Energy bounds for the spin-½ Heisenberg chain with Thue–Morse bonds

An infinite chain has spins Sₙ of length ½ (ħ = 1). A bond of type A adds Sₙ·Sₙ₊₁ to H, and one of type B adds 0.5 Sₙ·Sₙ₊₁. The letters are those of the infinite word that A → AB, B → BA generates. Bound the ground-state energy per site, e.

Bounds are rounded outwards (lower ones down, upper ones up). Gaps come from the printed bounds.

The word begins ABBABAABBAABABBABAABABBA. The letter counts transform by [[1, 1], [1, 1]], with leading eigenvalue 2, so A and B have frequencies 1/2 and 1/2. Counting longer words in the substituted ones gives theirs likewise. Share each term equally among the windows of three spins that hold it. H is the sum of the windows' operators, so e is at least the mean of their lowest levels.

bonds | frequency | operator | lowest level
AA | 1/6 | 0.5 S₁·S₂ + 0.5 S₂·S₃ | −0.5
AB | 1/3 | 0.5 S₁·S₂ + 0.25 S₂·S₃ | −(3 + 2√3)/16 ≈ −0.4040
BA | 1/3 | 0.25 S₁·S₂ + 0.5 S₂·S₃ | −(3 + 2√3)/16 ≈ −0.4040
BB | 1/6 | 0.25 S₁·S₂ + 0.25 S₂·S₃ | −0.25

So e ≥ −0.3944.

On four spins equal shares give −0.4124. Shares may depend on the word, if they still add up along the chain. These optimized and rounded ones do better:

bonds | frequency | operator | lowest level
AAB | 1/6 | 0.3 S₁·S₂ + 0.5 S₂·S₃ + 0.15 S₃·S₄ | −(19 + 2√91)/80 ≈ −0.4760
ABA | 1/6 | 0.2 S₁·S₂ + 0.2 S₂·S₃ + 0.2 S₃·S₄ | −(3 + 2√3)/20 ≈ −0.3232
ABB | 1/6 | 0.2 S₁·S₂ + 0.3 S₂·S₃ + 0.05 S₃·S₄ | −(11 + 2√31)/80 ≈ −0.2767
BAA | 1/6 | 0.15 S₁·S₂ + 0.5 S₂·S₃ + 0.3 S₃·S₄ | −(19 + 2√91)/80 ≈ −0.4760
BAB | 1/6 | 0.15 S₁·S₂ + 0.6 S₂·S₃ + 0.15 S₃·S₄ | −(9 + 6√3)/40 ≈ −0.4848
BBA | 1/6 | 0.05 S₁·S₂ + 0.3 S₂·S₃ + 0.2 S₃·S₄ | −(11 + 2√31)/80 ≈ −0.2767

So e ≥ −0.3856.

On five spins equal shares give −0.3780. These optimized and rounded ones do better:

bonds | frequency | operator | lowest level
AABA | 1/12 | 0.16 S₁·S₂ + 0.22 S₂·S₃ + 0.08 S₃·S₄ + 0.06 S₄·S₅ | −0.2496
AABB | 1/12 | 0.16 S₁·S₂ + 0.28 S₂·S₃ + 0.24 S₃·S₄ + 0.08 S₄·S₅ | −0.3589
ABAA | 1/12 | 0.06 S₁·S₂ + 0.06 S₂·S₃ + 0.22 S₃·S₄ + 0.16 S₄·S₅ | −0.2444
ABAB | 1/12 | 0.06 S₁·S₂ + 0.1 S₂·S₃ + 0.44 S₃·S₄ + 0.14 S₄·S₅ | −0.3904
ABBA | 1/6 | 0 | 0
BAAB | 1/6 | 0.18 S₁·S₂ + 0.56 S₂·S₃ + 0.56 S₃·S₄ + 0.18 S₄·S₅ | −0.6960
BABA | 1/12 | 0.14 S₁·S₂ + 0.44 S₂·S₃ + 0.12 S₃·S₄ + 0.06 S₄·S₅ | −0.3932
BABB | 1/12 | 0.14 S₁·S₂ + 0.5 S₂·S₃ + 0.28 S₃·S₄ + 0.08 S₄·S₅ | −0.4847
BBAA | 1/12 | 0.08 S₁·S₂ + 0.24 S₂·S₃ + 0.28 S₃·S₄ + 0.16 S₄·S₅ | −0.3589
BBAB | 1/12 | 0.08 S₁·S₂ + 0.28 S₂·S₃ + 0.5 S₃·S₄ + 0.14 S₄·S₅ | −0.4847

So e ≥ −0.3631.

From above, cut the chain into blocks in symmetrized ground states, so that cut bonds average to zero. For example, open blocks have ground energies −0.750 for A, −0.375 for B, −1.286 for AAB, −1.526 for ABA, −1.161 for ABB and −1.000 for BAB. Optimized cuts give e ≤ −0.281 for blocks of up to 2 spins, −0.320 for 4, −0.334 for 6, −0.336 for 8, −0.338 for 10, −0.340 for 12 and −0.341 for 14. With up to six, the main blocks are BABAA (50% of the spins), ABBAA (25%) and BAABA (12%). After 10 substitutions A and B become blocks of 1024 and 1024 spins that tile the chain with the frequencies of A and B. On them, matrix-product states of bond dimension 16 have energies of at most −353.69 and −353.81, so the mean energy over the mean length gives e ≤ −0.3454.

In the optimized lower bounds below, each window may pass to the next any operator on their common spins, which can beat the shares printed above. A gap is the distance to −0.3454, as a fraction of |e| ≈ 0.3454.

spins | words | equal shares | gap | optimized | gap | time
3 | 4 | −0.3944 | 14% | −0.3944 | 14% | 0.08 s
4 | 6 | −0.4124 | 19% | −0.385 | 11% | 0.1 s
5 | 10 | −0.3780 | 9.4% | −0.363 | 5.1% | 0.4 s
6 | 12 | −0.385 | 11% | −0.362 | 4.8% | 0.9 s
7 | 16 | −0.370 | 7.1% | −0.3535 | 2.3% | 3 s
8 | 20 | −0.373 | 8.0% | −0.3533 | 2.3% | 14 s

Hence −0.3533 ≤ e ≤ −0.3454. The lower bound comes from the optimized windows of eight spins in this table, by a separate certificate that is not printed.